Hydrogen at the focus of a hard spheroid

Let r₁ and r₂ be the distances from z = −1.5 and z = 1.5 on the axis. An electron is kept to r₁ + r₂ < 9, with ψ = 0 on the boundary and H = −½∇² − 1/r₂, in atomic units. Enclose E, the lowest level with L_z = 1, in the 3D continuum.

Bounds are rounded outwards (lower ones down, upper ones up), as are the least and greatest ratios before they are added. Gaps come from the printed numbers.

Removing the wall gives E ≥ −1/8. The ball of radius 3 about the nucleus fits inside, so a local-energy bound in it gives E ≤ 0.4813. The ball of radius 6 contains the cavity, so a local-energy bound in it gives E ≥ −0.0556.

With ξ, η = (r₁ ± r₂)/3 and ψ = (x + iy) f(ξ)g(η), 2r₁r₂(H − ε)ψ/ψ = α(ξ) + β(η), where
  αf = (1 − ξ²)f″ − 4ξf′ − (4.5εξ² + 3ξ)f,
  βg = (η² − 1)g″ + 4ηg′ + (4.5εη² − 3η)g.
For positive f and g that vanish at the wall, min α + min β ≥ 0 proves E ≥ ε, and max α + max β ≤ 0 proves E ≤ ε, since (H − ε)ψ/ψ then has one sign (Barta). Put ξ = 1 + 2t in f and η = 1 − 2t in g, with derivatives in t from now on. When a quotient's numerator and denominator are expanded in t^j(1 − t)^(n − j), it is a weighted mean of the ratios of their coefficients.

At ε = 0.11:
  αf = −(t + t²)f″ − (2 + 4t)f′ − (3.495 + 7.98t + 1.98t²)f, and a finite α needs f″(1) = −3f′(1),
  f = (1 − t)(20 − 20t + 7t² − t³) = 20 − 40t + 27t² − 8t³ + t⁴,
  α = (10.1 − 11.7t − 0.465t² + 15.235t³ − 5.88t⁴ + 1.98t⁵)/(20 − 20t + 7t² − t³),
  with ratios 10.1/20 ≈ 0.5050, 38.8/80 ≈ 0.4850, 53.735/127 ≈ 0.4231, 44.64/100 ≈ 0.4464, 26.895/39 ≈ 0.6896, 9.27/6 ≈ 1.5450.
  βg = −(t − t²)g″ − (2 − 4t)g′ − (2.505 − 4.02t − 1.98t²)g,
  g = 16 − 17t + 5t²,
  β = (−6.08 + 8.905t + 0.815t² − 13.56t³ + 9.9t⁴)/(16 − 17t + 5t²),
  with ratios −6.08/16 ≈ −0.3800, −15.415/47 ≈ −0.3280, −8.95/50 ≈ −0.1790, −9.535/23 ≈ −0.4146, −0.02/4 ≈ −0.0050.
Since 0.423 − 0.415 > 0, E ≥ 0.11.

At ε = 0.14:
  αf = −(t + t²)f″ − (2 + 4t)f′ − (3.63 + 8.52t + 2.52t²)f,
  f = (1 − t)(32 − 28t + 4t² + 3t³ − t⁴) = 32 − 60t + 32t² − t³ − 4t⁴ + t⁵,
  α = (3.84 − 3t + 3.4t² − 16.41t³ + 7.99t⁴ + 0.96t⁵ + 2.52t⁶)/(32 − 28t + 4t² + 3t³ − t⁴),
  with ratios 3.84/32 ≈ 0.1200, 20.04/164 ≈ 0.1222, 46/344 ≈ 0.1337, 43.99/379 ≈ 0.1161, 6.76/232 ≈ 0.0291, −10.65/75 ≈ −0.1420, −0.7/10 ≈ −0.0700.
  βg = −(t − t²)g″ − (2 − 4t)g′ − (2.37 − 3.48t − 2.52t²)g,
  g = 9 − 10t + 3t²,
  β = (−1.33 − 2.98t + 10.77t² − 14.76t³ + 7.56t⁴)/(9 − 10t + 3t²),
  with ratios −1.33/9 ≈ −0.1478, −8.3/26 ≈ −0.3192, −6.15/27 ≈ −0.2278, −7.48/12 ≈ −0.6233, −0.74/2 ≈ −0.3700.
Since 0.134 − 0.147 < 0, E ≤ 0.14.

Polynomials fitted to flatten α and β do better, and are checked exactly. Numerical solutions guide the fits and each ε. The ranges are taken at ε ≈ E, and gaps are relative to the rise 0.251 above the free level. Degree 2 gave no enclosure.
degree | range of α | range of β | lower | upper | relative gap | seconds
3 | 0.22 | 0.020 | 0.102 | 0.136 | 0.14 | 0.2
4 | 0.065 | 0.0012 | 0.1234 | 0.1309 | 0.030 | 0.2
6 | 1.4e-4 | 5.7e-6 | 0.125705 | 0.125718 | 5.2e-5 | 0.2
8 | 5.1e-8 | 1.2e-8 | 0.1257116877 | 0.1257116930 | 2.1e-8 | 0.2
α and β approach the separation constants 0.2928 and −0.2928 (uncertified).

Scaling the wall and both foci together:
focus's z | lower | upper
1.05 | 0.53522 | 0.53523
1.35 | 0.21271 | 0.21272
1.5 | 0.12571 | 0.12572
2.1 | −0.03691 | −0.03690